Li₃Be¹²⁺ as a butterfly: a lower bound from the local energy of a combination of Slater functions

An electron moves around these fixed nuclei, with positions (x, y, z) in bohr:
  1: charge 4 at (0, 0.37, −0.17)
  2: charge 3 at (0, −0.63, −0.17)
  3: charge 3 at (0.75, −0.13, 0.28)
  4: charge 3 at (−0.75, −0.13, 0.28)
E is the ground-state energy. In atomic units, without the constant repulsion between the nuclei, H = −∇²/2 + V, where V is the sum over the nuclei of −(charge)/(distance from the nucleus). Write Δ for ∇².
A variational calculation with many Gaussians gives E ≈ −17.53 (computed). The task is to prove a lower bound without a basis set.

Terms that are alike share a coefficient, and are written as sums:
  Σ is over all the nuclei
  Σ_A is over nucleus 1
  Σ_B is over nucleus 2
  Σ_C is over nuclei 3 and 4
  Σ_K is over the pair (1, 2), 1.0 apart
  Σ_L is over the pairs (1, 3) and (1, 4), 1.0 apart
  Σ_M is over the pairs (2, 3) and (2, 4), 1.0 apart
  Σ_T is over the triples (1, 2, 3) and (1, 2, 4)
Inside a sum, a, b and d are the electron's distances from the first, second and third nucleus. So |∇a| = 1 and Δa = 2/a, and c = ∇a·∇b is the cosine of the angle between the directions to the two nuclei. Also r² = x² + y² + z².

For a positive function P, which may have cusps but no kink across a surface, the local energy of φ = P is
  W = Hφ/φ = V − ΔP/(2P).
For any state ψ, integration by parts gives ⟨ψ|H − W|ψ⟩ = ∫|∇ψ − ψ∇φ/φ|²/2 ≥ 0, so E ≥ inf W (Barta's inequality). If P is a linear combination of fixed functions, W ≥ a given bound is one linear constraint on the coefficients for each point, so the best bound comes from linear programs, and needs no integrals. Only a few constraints are active. Adding a multiple of f to P changes W at the rate ((V − W)f − Δf/2)/P. The sum of these rates, weighted by the active constraints' Lagrange multipliers, is the rate at which the best bound starts to change, so it gives the coefficient's sign. The exception is an f that outgrows P far away, as a negative coefficient would then make P negative. Limits are for ε → 0⁺. Where W diverges, the constraint is that its leading coefficient is not negative, and the rates are those of that coefficient. The rates use the printed coefficients. Multipliers and optimized values are only computed. The multipliers add up to 1, apart from those where W diverges, and negligible ones are left out. “Proved” means that P > 0 and W ≥ the bound were verified for all configurations by interval arithmetic on boxes, with 1/r as a coordinate far away, and with each pole bounded through its coefficient. Proved bounds are rounded down, and the gaps and their percentages come from the bounds and E as printed.

Far away, W tends to −k²/2 if P falls off as exp(−kr), so the bound can only approach E if k ≤ √(−2E) ≈ 5.92. Start with equal orbitals on all the nuclei, P = Σ(exp(−5.3a)). At a nucleus, W has a pole with coefficient 5.3/P minus the charge. For one nucleus of each kind:
  nucleus 1: P ≈ 1.015, coefficient 1.222
  nucleus 2: P ≈ 1.015, coefficient 2.222
  nucleus 3: P ≈ 1.010, coefficient 2.248
No pole is negative, and E ≥ −25.5 is proved, which leaves a gap of 8.0 to the computed E. W is lowest at (0, −0.1, 0.06), 0.52 from nucleus 1, which is constraint (1).

Each new term comes from a scan of simple ones, with exponents and constants sized from the variational calculation. Every candidate in turn is added, with all the coefficients roughly optimized, and is set aside if that fails or makes them very large. One of the rest is picked by how close its bound comes to the computed E, with a penalty for a long formula. The other candidates shown are sampled afterwards, favouring those that gain, but leaving out any that beat it or nearly tie. Pairs of the candidates shown are tried too, though some may be skipped. A pair is kept only if it looks clearly better than those tried that include the term picked and have no tiny coefficient. The search also tries dropping a term that it added earlier. These tries are reported only when they are adopted.

Round 1. About 120 candidates are tried for a term βf, including these:
  f = Σ_T(exp(−1.8a − 1.8b − 1.8d)).
  f = Σ_B(a³ exp(−5.3a)), Δf = Σ_B((12a − 42.4a² + 28.09a³) exp(−5.3a)). It outgrows P far away, so β ≥ 0.
  f = Σ_K(b exp(−5.3a)), Δf = Σ_K((2/b − 10.6b/a + 28.09b − 10.6c) exp(−5.3a)). It outgrows P far away, so β ≥ 0.
  f = Σ_L(b exp(−5.3a)), Δf = Σ_L((2/b − 10.6b/a + 28.09b − 10.6c) exp(−5.3a)). It outgrows P far away, so β ≥ 0.
With all the coefficients optimized again:
  f | rate at (1) | best β | bound
  Σ_T(exp(−1.8a − 1.8b − 1.8d)) | 5.7 | 5.1 | −20.1
  Σ_B(a³ exp(−5.3a)) | 0.62 | 7.8 | −22.8
  Σ_K(b exp(−5.3a)) | −2.0 | no gain (meaning under about 1% of what is left to gain)
  Σ_L(b exp(−5.3a)) | −1.1 | no gain
Keep Σ_T(exp(−1.8a − 1.8b − 1.8d)), so that P = Σ(exp(−5.3a)) + β Σ_T(exp(−1.8a − 1.8b − 1.8d)).
With β = 5, E ≥ −20.2 is proved, which leaves a gap of 2.7.
At the optimum, the active constraint is:
  (1) (0.006, 0.447, 0.165), 0.34 from nucleus 1: multiplier 1

Round 2. About 120 candidates are tried for a term γf, including these:
  f = Σ_A(exp(−5.3a)/(1 + a)), Δf = Σ_A((−10.6/(a(1 + a)) + 28.09/(1 + a) − 2/(a(1 + a)²) + 10.6/(1 + a)² + 2/(1 + a)³) exp(−5.3a)).
  f = Σ_L(exp(−5.3b)/(1 + a)), Δf = Σ_L((−10.6/(b(1 + a)) + 28.09/(1 + a) − 2/(a(1 + a)²) + 10.6c/(1 + a)² + 2/(1 + a)³) exp(−5.3b)).
  f = y² exp(−5.3√(0.3 + r²))/(0.3 + r²), Δf = (2/(0.3 + r²) − 37.1y²/((0.3 + r²)√(0.3 + r²)) − 14y²/(0.3 + r²)² + 28.09r²y²/(0.3 + r²)² + 26.5r²y²/((0.3 + r²)²√(0.3 + r²)) + 8r²y²/(0.3 + r²)³) exp(−5.3√(0.3 + r²)).
  f = Σ_L(exp(−4.24a − 1.06b)), Δf = Σ_L((−8.48/a − 2.12/b + 1.1236(17 + 8c)) exp(−4.24a − 1.06b)).
  f = Σ_L(exp(−2.65a − 2.65b)), Δf = Σ_L((−5.3/a − 5.3/b + 14.045(1 + c)) exp(−2.65a − 2.65b)).
  f = Σ_B(a exp(−5.3a)), Δf = Σ_B((2/a − 21.2 + 28.09a) exp(−5.3a)). It outgrows P far away, so γ ≥ 0.
With all the coefficients optimized again:
  f | rate at (1) | best γ | bound
  Σ_A(exp(−5.3a)/(1 + a)) | −0.57 | −0.34 | −19.89
  Σ_L(exp(−5.3b)/(1 + a)) | −0.23 | −1.4 | −19.79
  y² exp(−5.3√(0.3 + r²))/(0.3 + r²) | 0.43 | 1.7 | −19.52
  Σ_L(exp(−4.24a − 1.06b)) | 1.9 | 7.6 | −19.08
  Σ_L(exp(−2.65a − 2.65b)) | 0.61 | 0.84 | −19.64
  Σ_B(a exp(−5.3a)) | −0.055 | no gain
Keep Σ_L(exp(−4.24a − 1.06b)), so that P = Σ(exp(−5.3a)) + β Σ_T(exp(−1.8a − 1.8b − 1.8d)) + γ Σ_L(exp(−4.24a − 1.06b)).
With γ = 8 and β = 10, E ≥ −19.11 is proved, which leaves a gap of 1.6.
At the optimum, the active constraints are:
  (1) (0, 0.49, −0.42), 0.28 from nucleus 1: multiplier 0.63
  (2) (0.01, −0.21, 0.71), 0.86 from nucleus 3: multiplier 0.35
  (3) (0, −0.78, 0.34), 0.53 from nucleus 2: multiplier 0.02

Round 3. So far k = 5.3. Try other values in P = Σ(exp(−ka)) + β Σ_T(exp(−ka/3 − kb/3 − kd/3)) + γ Σ_L(exp(−0.8ka − 0.2kb)), with k/3 rounded up to two digits, optimizing the coefficients for each:
  k = 4.2: −21.74
  k = 4.7: −18.85
  k = 5.1: −18.70
  k = 5.3: −19.08
  k = 5.5: −19.72
  k = 5.9: −21.03
Keep k = 5.1, so that P = Σ(exp(−5.1a)) + β Σ_T(exp(−1.7a − 1.7b − 1.7d)) + γ Σ_L(exp(−4.08a − 1.02b)).
With γ = 3 and β = 4.7, E ≥ −18.7 is proved, which leaves a gap of 1.2.
At the optimum, the active constraints are:
  (1) (0, 0.4, −0.4), 0.23 from nucleus 1: multiplier 0.64
  (2) (0, −0.19, 0.55), 0.80 from nuclei 3 and 4: multiplier 0.36

Round 4. About 120 candidates are tried for a term δf, including these:
  f = Σ_A(a³ exp(−5.1a)), Δf = Σ_A((12a − 40.8a² + 26.01a³) exp(−5.1a)). It outgrows P far away, so δ ≥ 0.
  f = Σ_A(exp(−5.1a)), Δf = Σ_A((26.01 − 10.2/a) exp(−5.1a)).
  f = Σ_A(a² exp(−5.1a)), Δf = Σ_A((6 − 30.6a + 26.01a²) exp(−5.1a)). It outgrows P far away, so δ ≥ 0.
  f = Σ_L(b exp(−5.1a)), Δf = Σ_L((2/b − 10.2b/a + 26.01b − 10.2c) exp(−5.1a)). It outgrows P far away, so δ ≥ 0.
With all the coefficients optimized again:
  f | rates at (1), (2) | weighted sum | best δ | bound
  Σ_A(a³ exp(−5.1a)) | −0.14, 0.16 | −0.032 | no gain
  Σ_A(exp(−5.1a)) | 0.60, −0.16 | 0.33 | 1.8 | −18.55
  Σ_A(a² exp(−5.1a)) | −0.13, 0.11 | −0.044 | no gain
  Σ_L(b exp(−5.1a)) | 2.6, −0.23 | 1.6 | 0.97 | −18.38
Keep Σ_L(b exp(−5.1a)), so that P = Σ(exp(−5.1a)) + β Σ_T(exp(−1.7a − 1.7b − 1.7d)) + γ Σ_L(exp(−4.08a − 1.02b)) + δ Σ_L(b exp(−5.1a)).
With δ = 1, γ = 6 and β = 13, E ≥ −18.39 is proved, which leaves a gap of 0.86.
At the optimum, the active constraints are:
  (1) (0, 0.16, −0.4), 0.31 from nucleus 1: multiplier 0.88
  (2) (0, −0.58, −0.43), 0.26 from nucleus 2: multiplier 0.12

Round 5. About 120 candidates are tried for a term ηf, including these:
  f = Σ_B(exp(−5.1a)/(0.3 + a)), Δf = Σ_B((−10.2/(a(0.3 + a)) + 26.01/(0.3 + a) − 2/(a(0.3 + a)²) + 10.2/(0.3 + a)² + 2/(0.3 + a)³) exp(−5.1a)).
  f = Σ_K((a − b) exp(−5.1a)), Δf = Σ_K((2/a − 10.2(a − b)/a − 2/b + 10.2(c − 1) + 26.01(a − b)) exp(−5.1a)).
  f = Σ_M(exp(−5a − 5b)), Δf = Σ_M((−10/a − 10/b + 50 + 50c) exp(−5a − 5b)).
  f = Σ_A(exp(−5.1a)/(1 + a)), Δf = Σ_A((−10.2/(a(1 + a)) + 26.01/(1 + a) − 2/(a(1 + a)²) + 10.2/(1 + a)² + 2/(1 + a)³) exp(−5.1a)).
  f = Σ_A(a² exp(−10a)), Δf = Σ_A((6 − 60a + 100a²) exp(−10a)).
  f = z exp(−10√(0.3 + r²)), Δf = (100r²z/(0.3 + r²) + 10r²z/((0.3 + r²)√(0.3 + r²)) − 50z/√(0.3 + r²)) exp(−10√(0.3 + r²)).
With all the coefficients optimized again:
  f | rates at (1), (2) | weighted sum | best η | bound
  Σ_B(exp(−5.1a)/(0.3 + a)) | −0.082, −0.87 | −0.18 | no gain
  Σ_K((a − b) exp(−5.1a)) | 0.47, 0.0013 | 0.41 | 0.42 | −18.20
  Σ_M(exp(−5a − 5b)) | −0.0020, −0.041 | −0.0067 | −3.8 | −18.36
  Σ_A(exp(−5.1a)/(1 + a)) | −0.16, −0.051 | −0.15 | −1.0 | −18.26
  Σ_A(a² exp(−10a)) | 0.020, −0.0016 | 0.017 | 7.5 | −18.24
  z exp(−10√(0.3 + r²)) | −0.0016, 0.00061 | −0.0013 | −28 | −18.35
Keep Σ_K((a − b) exp(−5.1a)), so that P = Σ(exp(−5.1a)) + β Σ_T(exp(−1.7a − 1.7b − 1.7d)) + γ Σ_L(exp(−4.08a − 1.02b)) + δ Σ_L(b exp(−5.1a)) + η Σ_K((a − b) exp(−5.1a)).
With η = 0.4, δ = 0.7, γ = 3.6 and β = 9.7, E ≥ −18.21 is proved, which leaves a gap of 0.68.
At the optimum, the active constraints are:
  (1) (0, −0.79, 0.22), 0.42 from nucleus 2: multiplier 0.61
  (2) (0, 0.457, 0.048), 0.23 from nucleus 1: multiplier 0.28
  (3) (0.37, 0.08, 0.58), 0.53 from nucleus 3: multiplier 0.11

Round 6. About 120 candidates are tried for a term ζf, including these:
  f = Σ_M((a + b)² exp(−2.55a − 2.55b)), Δf = Σ_M((4(a + b)/a − 5.1(a + b)²/a + 4(a + b)/b − 5.1(a + b)²/b + 4(1 + c) − 20.4(1 + c)(a + b) + 13.005(1 + c)(a + b)²) exp(−2.55a − 2.55b)). It outgrows P far away, so ζ ≥ 0.
  f = Σ_L(exp(−7.5a − 7.5b)), Δf = Σ_L((−15/a − 15/b + 112.5(1 + c)) exp(−7.5a − 7.5b)).
  f = Σ_M(ab exp(−2.55a − 2.55b)), Δf = Σ_M((2a/b + 2b/a − 5.1a(2 + c) − 5.1b(2 + c) + 2c + 13.005ab(1 + c)) exp(−2.55a − 2.55b)). It outgrows P far away, so ζ ≥ 0.
  f = Σ_K((a + b)² exp(−2.55a − 2.55b)), Δf = Σ_K((4(a + b)/a − 5.1(a + b)²/a + 4(a + b)/b − 5.1(a + b)²/b + 4(1 + c) − 20.4(1 + c)(a + b) + 13.005(1 + c)(a + b)²) exp(−2.55a − 2.55b)). It outgrows P far away, so ζ ≥ 0.
  f = Σ_C(exp(−5.1a)/(1 + a)), Δf = Σ_C((−10.2/(a(1 + a)) + 26.01/(1 + a) − 2/(a(1 + a)²) + 10.2/(1 + a)² + 2/(1 + a)³) exp(−5.1a)).
  f = Σ_K(exp(−2.55a − 2.55b)), Δf = Σ_K((−5.1/a − 5.1/b + 13.005(1 + c)) exp(−2.55a − 2.55b)).
With all the coefficients optimized again:
  f | rates at (1), (2), (3) | weighted sum | best ζ | bound
  Σ_M((a + b)² exp(−2.55a − 2.55b)) | 1.6, −0.16, 0.66 | 1.0 | 0.65 | −18.09
  Σ_L(exp(−7.5a − 7.5b)) | −0.000023, −0.0027, −0.0023 | −0.0010 | −37 | −18.17
  Σ_M(ab exp(−2.55a − 2.55b)) | 0.36, −0.040, 0.16 | 0.23 | 1.7 | −18.11
  Σ_K((a + b)² exp(−2.55a − 2.55b)) | 0.48, −0.065, 0.21 | 0.30 | 0.72 | −18.16
  Σ_C(exp(−5.1a)/(1 + a)) | −0.14, −0.060, −0.41 | −0.15 | −0.47 | −18.14
  Σ_K(exp(−2.55a − 2.55b)) | −0.033, −0.074, −0.033 | −0.044 | −0.57 | −18.19
Keep Σ_M((a + b)² exp(−2.55a − 2.55b)), so that P = Σ(exp(−5.1a)) + β Σ_T(exp(−1.7a − 1.7b − 1.7d)) + γ Σ_L(exp(−4.08a − 1.02b)) + δ Σ_L(b exp(−5.1a)) + η Σ_K((a − b) exp(−5.1a)) + ζ Σ_M((a + b)² exp(−2.55a − 2.55b)).
With ζ = 0.7, η = 0.7, δ = 1, γ = 5 and β = 10, E ≥ −18.1 is proved, which leaves a gap of 0.57.

So far, P = Σ(exp(−5.1a)) + 10 Σ_T(exp(−1.7a − 1.7b − 1.7d)) + 5 Σ_L(exp(−4.08a − 1.02b)) + Σ_L(b exp(−5.1a)) + 0.7 Σ_K((a − b) exp(−5.1a)) + 0.7 Σ_M((a + b)² exp(−2.55a − 2.55b))
gives E ≥ −18.1. The gap is 3.3% of the binding energy, −E.

The search went further. Those steps are left out, as each gained little or was not proved, but they did lead to a better bound. The best one proved is E ≥ −17.99, which leaves a gap of 0.46, and comes from
  P = Σ(exp(−5.1a)) + 16.7 Σ_T(exp(−1.7a − 1.7b − 1.7d)) + 10.5 Σ_L(exp(−4.08a − 1.02b)) + 2.3 Σ_L(b exp(−5.1a)) + 1.5 Σ_K((a − b) exp(−5.1a)) + 7 Σ_M((a + b)² exp(−2.55a − 2.55b)) − 20 Σ_M(ab exp(−2.55a − 2.55b)) − 30x² exp(−10√(0.1 + r²)).